A quantum dot of 16 unit cubes in three layers

Layer 1:
· A · ·
· B C ·
D · · ·

Layer 2:
· E · ·
F G H ·
I J K L

Layer 3:
· M · ·
· N · ·
· O P ·

Layers are stacked along z, with x to the right and y up the page. Bound the lowest eigenvalue λ of the continuum −∇² in the union of A to P, with ψ = 0 on its surface. Is the seven-point finite-difference eigenvalue a bound here?

Bounds are rounded outwards (lower ones down, upper ones up). Gaps come from the printed bounds.

Enlarging the dot lowers λ, so the enclosing 4×3×3 box gives λ ≥ π²(1/16 + 1/9 + 1/9) ≥ 2.810. The ball of the same volume 16, with a radius just under 1.5632, lies lower too (Faber–Krahn), so λ ≥ π²/1.5632² ≥ 4.038. Along a wall-to-wall chord of length ℓ, the kinetic energy is at least π²/ℓ² per unit probability. Summed over the axis-parallel chords through a point, 1/ℓ² is 1/9 + 1/9 + 1/9 = 1/3 in G; 1/16 + 1/9 + 1/4 = 61/144 in J; 1/16 + 1/4 + 1/4 = 9/16 in I and K; 1/9 + 1/4 + 1/4 = 11/18 in B, H and O; 1/9 + 1/9 + 1 = 11/9 in E, M and N; 1/9 + 1/4 + 1 = 49/36 in A and F; and no less in C, D, L and P. So λ ≥ π²/3 ≥ 3.289.

A plane section, which costs at least its own lowest level (certified separately), can replace two of the chords. Each cube then pays for its section and for the chord normal to it.

normal | sections and their lower bounds | a cheapest cube | λ ≥
x | ABEGJMNO 2.72; CHKP 8.58; DFI 9.58; L 19.73 | J: 2.72 + π²/16 | 3.33
y | BCFGHN 4.31; DIJKLOP 4.46; AEM 10.96 | G: 4.31 + π²/9 | 5.40
z | EFGHIJKL 3.21; MNOP 9.35; ABC 9.58; D 19.73 | E: 3.21 + π²/9 | 4.30

The inscribed 1×2×3 box ABEGMN gives λ ≤ 49π²/36 ≤ 13.44. A better trial state mixes the normalized ground states of four boxes, each extended by zero: u₁ on EGJMNO (1×3×2, level 13.44), u₂ on FGHIJK (3×2×1, level 13.44), u₃ on BCGH (2×1×2, level 14.81) and u₄ on JKOP (2×1×2, level 14.81). Where they overlap, (∫uᵢuⱼ, ∫∇uᵢ·∇uⱼ) is (0.348, 1.63) for u₁u₂; (0.136, 0.151) for u₁u₃; (0.214, 1.30) for u₁u₄; (0.291, 1.77) for u₂u₃ and u₂u₄. These are rounded to the safe side, and ψ = 2u₁ + 2u₂ + u₃ + u₄ has ∫ψ² ≥ 16.512 and ∫|∇ψ|² ≤ 170.144, so λ ≤ 10.31.

Hersch's method gives each shared face its own number p, and adds p∫ψ² over that face to the energy on one side and −p∫ψ² on the other, which changes nothing in total. Each cube then separates into intervals with these Robin coefficients at their ends (∞ at walls), and λ is at least the lowest cube's level. The table gives each interval's two coefficients and its ground state, with rounded constants and coordinates measured within the cube, and adds up the exact levels, each rounded down.

cube | x ends: ground state | y | z | level ≥
A | (∞, ∞): sin(πx) | (−2.1, ∞): sinh(2.03(1−y)) | (∞, −0.5): sin(1.17z) | 9.86 − 4.12 + 1.35 = 7.09
B | (∞, 1.1): sin(2.06x) | (∞, 2.1): sin(2.31y) | (∞, −1.7): sinh(1.55z) | 4.24 + 5.33 − 2.42 = 7.15
C | (−1.1, ∞): sinh(0.553(1−x)) | (∞, ∞): sin(πy) | (∞, −1.7): sinh(1.55z) | −0.31 + 9.86 − 2.42 = 7.13
D | (∞, ∞): sin(πx) | (∞, ∞): sin(πy) | (∞, −3.5): sinh(3.49z) | 9.86 + 9.86 − 12.21 = 7.51
E | (∞, ∞): sin(πx) | (−2.1, ∞): sinh(2.03(1−y)) | (0.5, 1.4): cos(1.23z − 0.39) | 9.86 − 4.12 + 1.52 = 7.26
F | (∞, −2.4): sinh(2.36x) | (0.2, ∞): sin(1.69(1−y)) | (∞, ∞): sin(πz) | −5.56 + 2.85 + 9.86 = 7.15
G | (2.4, 1.2): cos(1.62x − 0.98) | (0.5, 2.1): sin(1.35(1−y) + 0.57) | (1.7, 1.8): cos(1.64z − 0.80) | 2.61 + 1.82 + 2.67 = 7.10
H | (−1.2, ∞): sinh(0.790(1−x)) | (0.2, ∞): sin(1.69(1−y)) | (1.7, ∞): sin(2.22(1−z)) | −0.63 + 2.85 + 4.94 = 7.16
I | (∞, −1.3): sinh(0.978x) | (∞, −0.2): sin(1.43y) | (3.5, ∞): sin(2.52(1−z)) | −0.96 + 2.05 + 6.34 = 7.43
J | (1.3, 0.6): cos(1.25x − 0.80) | (∞, −0.5): sin(1.17y) | (∞, 1.2): sin(2.09z) | 1.56 + 1.35 + 4.37 = 7.28
K | (−0.6, 3.5): sin(0.633(1−x) + 0.18) | (∞, −0.2): sin(1.43y) | (∞, 1.5): sin(2.17z) | 0.40 + 2.05 + 4.72 = 7.17
L | (−3.5, ∞): sinh(3.49(1−x)) | (∞, ∞): sin(πy) | (∞, ∞): sin(πz) | −12.21 + 9.86 + 9.86 = 7.51
M | (∞, ∞): sin(πx) | (−1.4, ∞): sinh(1.14(1−y)) | (−1.4, ∞): sinh(1.14(1−z)) | 9.86 − 1.31 − 1.31 = 7.24
N | (∞, ∞): sin(πx) | (−0.5, 1.4): sin(0.392(1−y) + 0.27) | (−1.8, ∞): sinh(1.68(1−z)) | 9.86 + 0.15 − 2.82 = 7.19
O | (∞, 1.3): sin(2.12x) | (∞, 0.5): sin(1.84y) | (−1.2, ∞): sinh(0.790(1−z)) | 4.49 + 3.37 − 0.63 = 7.23
P | (−1.3, ∞): sinh(0.978(1−x)) | (∞, ∞): sin(πy) | (−1.5, ∞): sinh(1.29(1−z)) | −0.96 + 9.86 − 1.66 = 7.24

Hence λ ≥ 7.09, set by A, which beats the planes' 5.40. Subdividing tightens this. Each row below uses the optimal p on its grid for the lower bound, and Rayleigh–Ritz with piecewise triquadratic functions for the upper one. Graded parts grow as 1:3:5 from both ends.

parts per side | numbers p | functions | lower | upper | gap/upper | time
1 | 22 | 45 | 7.19 | 8.74 | 18% | 8 ms
2 equal | 280 | 651 | 7.57 | 8.54 | 11% | 30 ms
4 equal | 2656 | 6615 | 7.96 | 8.44 | 5.7% | 0.5 s
4 graded | 2656 | 6615 | 8.08 | 8.41 | 3.9% | 0.5 s
6 graded | 9432 | 24035 | 8.22 | 8.39 | 2.0% | 6.2 s

On a box, the seven-point Laplacian always underestimates λ. On this region it gives, in floating point:

spacing | inner points | eigenvalue | verdict
1/2 | 45 | 8.98 | too high
1/3 | 230 | 8.93 | too high
1/4 | 651 | 8.81 | too high
1/6 | 2585 | 8.67 | too high
1/8 | 6615 | 8.59 | too high

So it is not a lower bound here.